Two-electron density-matrix bounds for the vinylidene radical anion (H₂CC⁻), (11e, 10o)

The model geometry is planar C2v, with these bond lengths in Å: C1–C2 1.34; C1–H1, C1–H2 1.12. Angle: H1–C1–H2 111°. H is the Coulomb Hamiltonian of 11 electrons in the 10 natural orbitals of a ²B₂ CASSCF/cc-pVDZ solution, with 2 inner orbitals (2 a₁) kept full. This finite model is defined by its integrals in double precision, and its lower bounds say nothing about the continuum.

Orbitals (C2v labels; main atomic weights):
1 (a₁): σ(C1–C2); C2 2s 76%, C2 2p 10%
2 (a₁): σ(C1–C2); C2 2p 45%, C1 2s 40%
3 (a₁): σ(C–C, C–H); C1 2p 48%, H 1s 35%
4 (b₂): σ(C–H); C1 2p 50%, H 1s 46%
5 (b₁): π(C1–C2); C1 2p 62%, C2 2p 37%
6 (b₂): on C2; C2 2p 86%, H 1s 11%
7 (b₁): π*(C1–C2); C2 2p 60%, C1 2p 38%
8 (a₁): σ*(C–C, C–H); H 1s 43%, C1 2s 42%
9 (b₂): σ*(C–H); C1 2p 46%, H 1s 41%
10 (a₁): σ*(C1–C2); C1 2p 38%, C2 2p 26%, C2 2s 19%

The determinant Φ with occupations |2222210000⟩ and unpaired spins up lies at −76.7442 hartree. E is H's lowest doublet eigenvalue, in millihartree (mEh) from there, and −E will be called the correlation energy. How closely does each positivity condition bound E, and what does it forbid?

Energy bounds are rounded outwards (lower ones down, upper ones up). The gaps and percentages that follow come from the printed numbers, and are rounded down where marked ≥.

⟨H⟩ is linear in the one- and two-electron density matrices (the moments), so its minimum under conditions that every state obeys is a lower bound, here certified in interval arithmetic. The minimizing moments are called the optimum. With annihilators a, occupations n = a†a and their total N, ⟨B†B⟩ ≥ 0 for any linear combination B of monomials aa (D), a†a† (Q) or a†a (G). For aaa (T1) or a†aa (T2), the three-electron terms cancel in ⟨B†B + BB†⟩ ≥ 0. With S_z = S = 1/2, the sum rules are ⟨X(N↑ − 6)⟩ = ⟨X(N↓ − 5)⟩ = ⟨XS₊⟩ = 0 for X = 1 or a†a. They fix 15 ↑↑, 30 ↑↓ and 10 ↓↓ electron pairs, and 6, 20 and 10 hole pairs. The 2,144 distinct moments fill blocks of these sizes.
operators | A₁ | A₂ | B₁ | B₂
D, Q, ΔS_z = 0 | 38 | 12 | 20 | 30
D, Q, ΔS_z = ±1 | 14 | 6 | 10 | 15
G, ΔS_z = 0 | 76 | 24 | 40 | 60
G, ΔS_z = ±1 | 38 | 12 | 20 | 30
T1, ΔS_z = ±1/2 | 135 | 90 | 96 | 129
T1, ΔS_z = ±3/2 | 30 | 30 | 26 | 34
T2, ΔS_z = ±1/2 | 455 | 270 | 308 | 417
T2, ΔS_z = ±3/2 | 135 | 90 | 96 | 129

H couples Φ by V = 130 mEh to a function with occupations |2222012000⟩ that lies Δ = 733 above it, so those two alone reach about Δ/2 − √(V² + Δ²/4) = −22. Full CI (7,028 ²B₂ functions) gives a state Ψ with the leading weights |2222210000⟩ 0.927, |2222012000⟩ 0.019, |2222111000⟩ 0.0046, |2211210110⟩ 0.0042, |2212111001⟩ 0.0041, |2122111100⟩ 0.0041 and occupations 1.992, 1.982, 1.976, 1.973, 1.939, 1.000, 0.066, 0.027, 0.025, 0.020. Ψ proves E ≤ −108.359 and is numerically exact, so a lower bound's gap to that is its own slack. Among cheaper upper bounds, CISD (198 functions) gives −101.6, CISDT (1,027 functions) gives −103.5 and CISDTQ (2,994 functions) gives −108.188, with excitations counted by orbital occupations.

In the ladder, Pauli caps each spin orbital at one electron. An eigenvalue is the least value of a condition's mean square over B with coefficients of norm 1, and the last column has those below −10⁻⁵ of the next two conditions, at each optimum.
conditions | E ≥ | gap | gap over −E | seconds | eigenvalues
D | −8609 | 8500.641 | 7845% | 7.1 | Q −4.2, G −23
D+Pauli | −6177 | 6068.641 | 5600% | 5.7 | Q −1.0, G −7.4
DQ | −1287 | 1178.641 | 1088% | 5.8 | G −2.9, T1 −0.49
DG | −149.5 | 41.141 | 38% | 7.5 | Q −0.045, T1 −0.042
DQG | −135.5 | 27.141 | 25% | 7.9 | T1 −0.0097, T2 −0.016
DQG+T1 | −118.83 | 10.471 | 9.7% | 16 | T2 −0.0047
DQG+T2 | −109.027 | 0.668 | 0.62% | 117 | –
DQG+T1+T2 | −109.027 | 0.668 | 0.62% | 137 | –

D alone lets orbital 1 [σ(C1–C2)] hold 4.52 electrons, and Pauli closes 29% of the D gap.

The D+Pauli optimum violates Q, for example on orbital 1 [σ(C1–C2)]. For B = a†₁↑a†₁↓, B†B = (1−n₁↑)(1−n₁↓) = 1 − n₁↑ − n₁↓ + n₁↑n₁↓ has the mean 0.002 in Ψ, but −0.952 in that optimum. In all, Q closes 81% of the D+Pauli gap. Imposing this inequality alone gives E ≥ −6022, or 3.2% of the gain from Q.

The DQ optimum violates G, for example on orbitals 5 [π(C1–C2)] and 7 [π*(C1–C2)]. For B = a†₅↓a₇↓, B†B = (1−n₅↓)n₇↓ = n₇↓ − n₅↓n₇↓ has the mean 0.027 in Ψ, but −1.037 in that optimum. In all, G closes 98% of the DQ gap. Imposing this inequality alone gives E ≥ −1281, or 0.5% of the gain from G. All of G on these 2 orbitals gives E ≥ −1235, or 4.5% of that gain.

The DG optimum violates Q, for example on orbitals 1 [σ(C1–C2)], 5 [π(C1–C2)] and 7 [π*(C1–C2)]. Take B₁ = a†₇↑a†₇↓, B₂ = a†₅↑a†₅↓ and B₃ = a†₁↑a†₁↓.
rounded mean of | Ψ | DG
B₁†B₁ = (1−n₇↑)(1−n₇↓) = 1 − n₇↑ − n₇↓ + n₇↑n₇↓ | 0.957 | 0.940
B₂†B₂ = (1−n₅↑)(1−n₅↓) = 1 − n₅↑ − n₅↓ + n₅↑n₅↓ | 0.020 | 0.019
B₃†B₃ = (1−n₁↑)(1−n₁↓) = 1 − n₁↑ − n₁↓ + n₁↑n₁↓ | 0.002 | 0.008
B₁†B₂ = a₇↓a₇↑a†₅↑a†₅↓ = a†₅↑a†₅↓a₇↓a₇↑ | −0.137 | −0.146
B₁†B₃ = a₇↓a₇↑a†₁↑a†₁↓ = a†₁↑a†₁↓a₇↓a₇↑ | −0.040 | −0.105
B₂†B₃ = a₅↓a₅↑a†₁↑a†₁↓ = a†₁↑a†₁↓a₅↓a₅↑ | 0.006 | 0.000
For B = B₁ + 3B₂ + 3B₃, the last column gives ⟨B†B⟩ = 0.940 + 9×0.019 + 9×0.008 − 6×0.146 − 6×0.105 + 18×0.000 = −0.323, against 0.201 in Ψ. In all, Q closes 34% of the DG gap. Imposing this 3×3 block alone gives E ≥ −147.9, or 11% of the gain from Q. All of Q on these 3 orbitals gives E ≥ −147.5, or 14% of that gain.

The DQG optimum violates T1, for example on orbitals 4 [σ(C–H)], 6 [on C2] and 9 [σ*(C–H)]. For B = a₉↑a₆↑a₄↑ (braces are anticommutators), {B†, B} = n₄↑n₆↑n₉↑ + (1−n₄↑)(1−n₆↑)(1−n₉↑) = 1 − n₄↑ − n₆↑ − n₉↑ + n₄↑n₆↑ + n₄↑n₉↑ + n₆↑n₉↑ has the mean 0.0028 in Ψ, but −0.0020 in that optimum. In all, T1 closes 61% of the DQG gap. Imposing this inequality alone gains next to nothing. All of T1 on these 3 orbitals gains next to nothing.

The DQG optimum violates T2, for example on orbitals 4 [σ(C–H)], 7 [π*(C1–C2)] and 8 [σ*(C–C, C–H)]. For B = a†₇↓a₈↑a₄↓, {B†, B} = n₄↓(1−n₇↓)n₈↑ + (1−n₄↓)n₇↓(1−n₈↑) = n₇↓ − n₄↓n₇↓ + n₄↓n₈↑ − n₇↓n₈↑ has the mean 0.0080 in Ψ, but −0.0015 in that optimum. In all, T2 closes 98% of the DQG gap. Imposing this inequality alone gains next to nothing. All of T2 on these 3 orbitals gains next to nothing.

The DQG+T1 optimum violates T2, for example on orbitals 1, 2 [σ(C1–C2)], 3 [σ(C–C, C–H)] and 5 [π(C1–C2)]. Take B₁ = a†₅↑a₂↓a₁↓, B₂ = a†₂↑a₅↓a₁↓, B₃ = a†₁↑a₅↓a₃↓ and B₄ = a†₁↑a₅↓a₁↓, with {B₁†, B₃} = 0.
rounded mean of | Ψ | DQG+T1
{B₁†, B₁} = n₁↓n₂↓(1−n₅↑) + (1−n₁↓)(1−n₂↓)n₅↑ = n₅↑ + n₁↓n₂↓ − n₁↓n₅↑ − n₂↓n₅↑ | 0.02586 | 0.02585
{B₂†, B₂} = n₁↓(1−n₂↑)n₅↓ + (1−n₁↓)n₂↑(1−n₅↓) | 0.00570 | 0.00639
{B₃†, B₃} = (1−n₁↑)n₃↓n₅↓ + n₁↑(1−n₃↓)(1−n₅↓) | 0.00402 | 0.00515
{B₄†, B₄} = (1−n₁↑)n₁↓n₅↓ + n₁↑(1−n₁↓)(1−n₅↓) | 0.00086 | 0.00055
{B₁†, B₂} = −[n₁↓ + (1−n₁↓)]a†₂↑a†₂↓a₅↓a₅↑ = −a†₂↑a†₂↓a₅↓a₅↑ | −0.00379 | −0.00478
{B₁†, B₄} = −[n₁↓ + (1−n₁↓)]a†₁↑a†₂↓a₅↓a₅↑ = −a†₁↑a†₂↓a₅↓a₅↑ | −0.00180 | −0.00174
{B₂†, B₃} = −[n₅↓ + (1−n₅↓)]a†₁↑a†₁↓a₃↓a₂↑ = −a†₁↑a†₁↓a₃↓a₂↑ | −0.00006 | −0.00113
{B₂†, B₄} = −[n₁↓n₅↓ − (1−n₁↓)(1−n₅↓)]a†₁↑a₂↑ = (1 − n₁↓ − n₅↓)a†₁↑a₂↑ | −0.00012 | −0.00044
{B₃†, B₄} = [(1−n₁↑)n₅↓ − n₁↑(1−n₅↓)]a†₃↓a₁↓ = −(n₁↑ − n₅↓)a†₃↓a₁↓ | −0.00047 | −0.00146
For B = B₁ + 2B₂ + 3B₃ + 8B₄, the last column gives ⟨B†B + BB†⟩ = 0.02585 + 4×0.00639 + 9×0.00515 + 64×0.00055 − 4×0.00478 − 16×0.00174 − 12×0.00113 − 32×0.00044 − 48×0.00146 = −0.01172, against 0.06880 in Ψ. In all, T2 closes 94% of the DQG+T1 gap. Imposing this 4×4 block alone gains next to nothing. All of T2 on these 4 orbitals gains next to nothing.

The optima's moments, here and above, are uncertified. In this selection, n with no arrow counts both spins, and S is an orbital's spin.
rounded mean of | Ψ | DQG+T1+T2 | DQG+T1 | DQG | DQ
n₁ | 1.992 | 1.992 | 1.986 | 1.981 | 1.124
n₂ | 1.982 | 1.981 | 1.977 | 1.971 | 1.250
n₃ | 1.976 | 1.975 | 1.971 | 1.970 | 1.334
n₄ | 1.973 | 1.973 | 1.969 | 1.968 | 1.459
n₅ | 1.939 | 1.938 | 1.929 | 1.922 | 1.107
n₆ | 1.000 | 1.000 | 1.008 | 1.007 | 1.058
n₇ | 0.066 | 0.067 | 0.077 | 0.090 | 0.962
n₈ | 0.027 | 0.028 | 0.032 | 0.033 | 0.948
n₉ | 0.025 | 0.026 | 0.028 | 0.031 | 0.894
n₁₀ | 0.020 | 0.020 | 0.022 | 0.026 | 0.864
a†₇↑a†₇↓a₅↓a₅↑ | −0.137 | −0.137 | −0.137 | −0.135 | −0.888
a†₉↑a†₉↓a₄↓a₄↑ | −0.059 | −0.059 | −0.064 | −0.067 | −0.100
a†₈↑a†₈↓a₃↓a₃↑ | −0.044 | −0.045 | −0.049 | −0.052 | −0.020
S₅·S₇ | −0.007 | −0.007 | −0.006 | −0.008 | 1.002
S₈·S₉ | −0.005 | −0.005 | −0.005 | −0.005 | 0.061

So −109.027 ≤ E ≤ −108.359. CISD provably holds at least 101.6/135.5 ≥ 74.9% of the correlation energy by DQG, and 101.6/109.027 ≥ 93.1% by DQG+T1+T2.